Order of two Bloch levels at X in a tetragonal lattice with space group P4₂mc

A particle in the infinite continuum has H = −∇² + V, with

V = 0.05 C₁ − 0.1 C₂ − 0.05 C₃
C₁ = cos x + cos y
C₂ = sin 2z
C₃ = cos x cos z − cos y cos z

The coordinates are the phases bᵢ·r of the cell's reciprocal basis, so ∇² = ∂x² + ∂y² + 0.25∂z², with energies in units of ħ²b₁²/2m. Reciprocal vectors G = (h, j, l) have integer entries, and |G|² = h² + j² + 0.25l².

At Bloch vector k = (1/2, 0, 0), sector A is even under (x, y, z) → (x, −y, z), and odd under (−x, −y, z). Sector B is even under (−x, −y, z) and (−x, y, z). Bound their lowest levels, E_A and E_B, and Δ = E_B − E_A.

Bounds are rounded outwards (lower ones down, upper ones up), and each term in a sum's upper bound is rounded up. Percentages and bounds on Δ come from the printed numbers.

Term by term V ≥ −(0.05×2 + 0.1×1 + 0.05×2) = −0.3, and subdividing the cell proves V ≥ v = −0.201.

Sector A has symmetrized waves of kinetic energy 0.25, 0.5, 0.5, …, of which seven are needed.

function | kinetic energy t | mean square
f₁ = sin(x/2) | 0.25 | 1/2
f₂ = sin(x/2) cos z | 0.5 | 1/4
f₃ = sin(x/2) cos y | 1.25 | 1/4
f₄ = sin(x/2) sin 2z | 1.25 | 1/4
f₅ = sin(x/2) cos y cos z | 1.5 | 1/8
f₆ = sin(3x/2) | 2.25 | 1/2
f₇ = sin(3x/2) cos z | 2.5 | 1/4

C₁f₁ = −(1/2) f₁ + f₃ + (1/2) f₆
C₂f₁ = f₄
C₃f₁ = −(1/2) f₂ − f₅ + (1/2) f₇
Vf₁ = −0.025 f₁ + 0.025 f₂ + 0.05 f₃ − 0.1 f₄ + 0.05 f₅ + 0.025 f₆ − 0.025 f₇

So f₁ has energy θ = 0.25 − 0.025 = 0.225, and squared couplings (after normalization) w₂ = 0.025²/2 = 0.0003125, w₃ = 0.05²/2 = 0.00125, w₄ = 0.1²/2 = 0.005, w₅ = 0.05²/4 = 0.000625, w₆ = 0.025² = 0.000625 and w₇ = 0.025²/2 = 0.0003125. Orthogonal to f₁, H ≥ t + v ≥ 0.5 − 0.201 = 0.299. By the Schur complement, any E below 0.299 with Σ w/(t + v − E) ≤ θ − E is a lower bound. At E = 0.212 the sum is 0.0003125/0.087 + 0.00625/0.837 + 0.000625/1.087 + 0.000625/1.837 + 0.0003125/2.087 ≤ 0.0036 + 0.0075 + 0.0006 + 0.0004 + 0.0002 = 0.0123, and θ − E = 0.013, so E_A ≥ 0.212. Temple's inequality, with variance Σw = 0.008125 and the second level at least 0.299, gives 0.225 − 0.008125/0.074 ≥ 0.115. V averages −0.025 in f₄, so f₁ + u f₄ has energy (0.225 − 0.1 u + 0.6125 u²)/(1 + 0.5 u²), and u = 0.1 gives E_A ≤ 0.221.

Sector B starts at t = 0.25, 0.5, 0.5, …, of which seven are needed.

function | t | mean square
g₁ = cos(x/2) | 0.25 | 1/2
g₂ = cos(x/2) cos z | 0.5 | 1/4
g₃ = cos(x/2) cos y | 1.25 | 1/4
g₄ = cos(x/2) sin 2z | 1.25 | 1/4
g₅ = cos(x/2) cos y cos z | 1.5 | 1/8
g₆ = cos(3x/2) | 2.25 | 1/2
g₇ = cos(3x/2) cos z | 2.5 | 1/4

C₁g₁ = (1/2) g₁ + g₃ + (1/2) g₆
C₂g₁ = g₄
C₃g₁ = (1/2) g₂ − g₅ + (1/2) g₇
Vg₁ = 0.025 g₁ − 0.025 g₂ + 0.05 g₃ − 0.1 g₄ + 0.05 g₅ + 0.025 g₆ − 0.025 g₇

Here θ = 0.25 + 0.025 = 0.275, and w₂ = 0.025²/2 = 0.0003125, w₃ = 0.05²/2 = 0.00125, w₄ = 0.1²/2 = 0.005, w₅ = 0.05²/4 = 0.000625, w₆ = 0.025² = 0.000625 and w₇ = 0.025²/2 = 0.0003125. E must stay below 0.5 − 0.201 = 0.299. At E = 0.258 the sum is 0.0003125/0.041 + 0.00625/0.791 + 0.000625/1.041 + 0.000625/1.791 + 0.0003125/2.041 ≤ 0.0077 + 0.0080 + 0.0007 + 0.0004 + 0.0002 = 0.0170, and θ − E = 0.017, so E_B ≥ 0.258. Temple's inequality, with variance Σw = 0.008125, gives 0.275 − 0.008125/0.024 ≥ −0.064. V averages 0.025 in g₄, so g₁ + u g₄ has energy (0.275 − 0.1 u + 0.6375 u²)/(1 + 0.5 u²), and u = 0.1 gives E_B ≤ 0.271.

So far 0.037 ≤ Δ ≤ 0.059, which already puts A lower. Now let P project on a sector's n functions of least kinetic energy, listed above or not. Ritz's upper bound ignores the rest. Schur's lower bound keeps the couplings to them, but lowers V to −0.201 among them. Aronszajn's lowers W = V + 0.201 ≥ 0 to WP(PWP)⁻¹PW, and also bounds the second level, which Temple's inequality needs.

sector | n | Ritz (upper) | Schur | Aronszajn | Temple | (upper − best lower)/splitting | time
A | 1 | 0.225 | 0.212 | 0.213 | 0.115 | 24% | 3 ms
A | 3 | 0.2238 | 0.2153 | 0.2157 | 0.1848 | 16% | 3 ms
A | 8 | 0.21725 | 0.21666 | 0.21667 | 0.21180 | 1.2% | 3 ms
A | 18 | 0.2167225 | 0.2167167 | 0.2167168 | 0.2166193 | 0.011% | 4 ms
A | 41 | 0.21671707 | 0.21671703 | 0.21671703 | 0.21671594 | 8.1×10⁻⁵% | 6 ms
B | 1 | 0.275 | 0.258 | 0.259 | −0.064 | 32% | 3 ms
B | 3 | 0.2738 | 0.2643 | 0.2647 | 0.2335 | 18% | 2 ms
B | 8 | 0.26674 | 0.26626 | 0.26627 | 0.26246 | 0.95% | 3 ms
B | 18 | 0.2663185 | 0.2663117 | 0.2663118 | 0.2662029 | 0.014% | 3 ms
B | 41 | 0.26631221 | 0.26631217 | 0.26631217 | 0.26631133 | 8.1×10⁻⁵% | 5 ms

Hence 0.04959510 ≤ Δ ≤ 0.04959518, and A is lower. Among all the levels at this k (uncertified), E_A is band 1 and E_B is band 2.

First-order perturbation theory gives Δ = 0.05. Second order gives 0.225 − 0.0003125/0.25 − 0.00625/1 − 0.000625/1.25 − 0.000625/2 − 0.0003125/2.25 ≈ 0.21655 for A, which is provably too low, by about 0.34% of |Δ|. For B it gives 0.275 − 0.0003125/0.25 − 0.00625/1 − 0.000625/1.25 − 0.000625/2 − 0.0003125/2.25 ≈ 0.26655, which is provably too high, by about 0.48% of |Δ|.

Against E_A ≈ 0.2167170, at n = 8 the Ritz value, 0.2172421, is 0.0005251 too high and the Schur bound, 0.2166646, is 0.0000524 too low. The omitted part of the state has mean kinetic energy 2.3 and mean potential −0.01 (uncertified), where the bound assumes −0.201. Giving every omitted function the least of their kinetic energies, 2.25, makes the Schur bound 0.2166325, which multiplies its error by 1.6. Using the floor −0.3 instead makes the Schur bound 0.2166331, which multiplies its error by 1.6.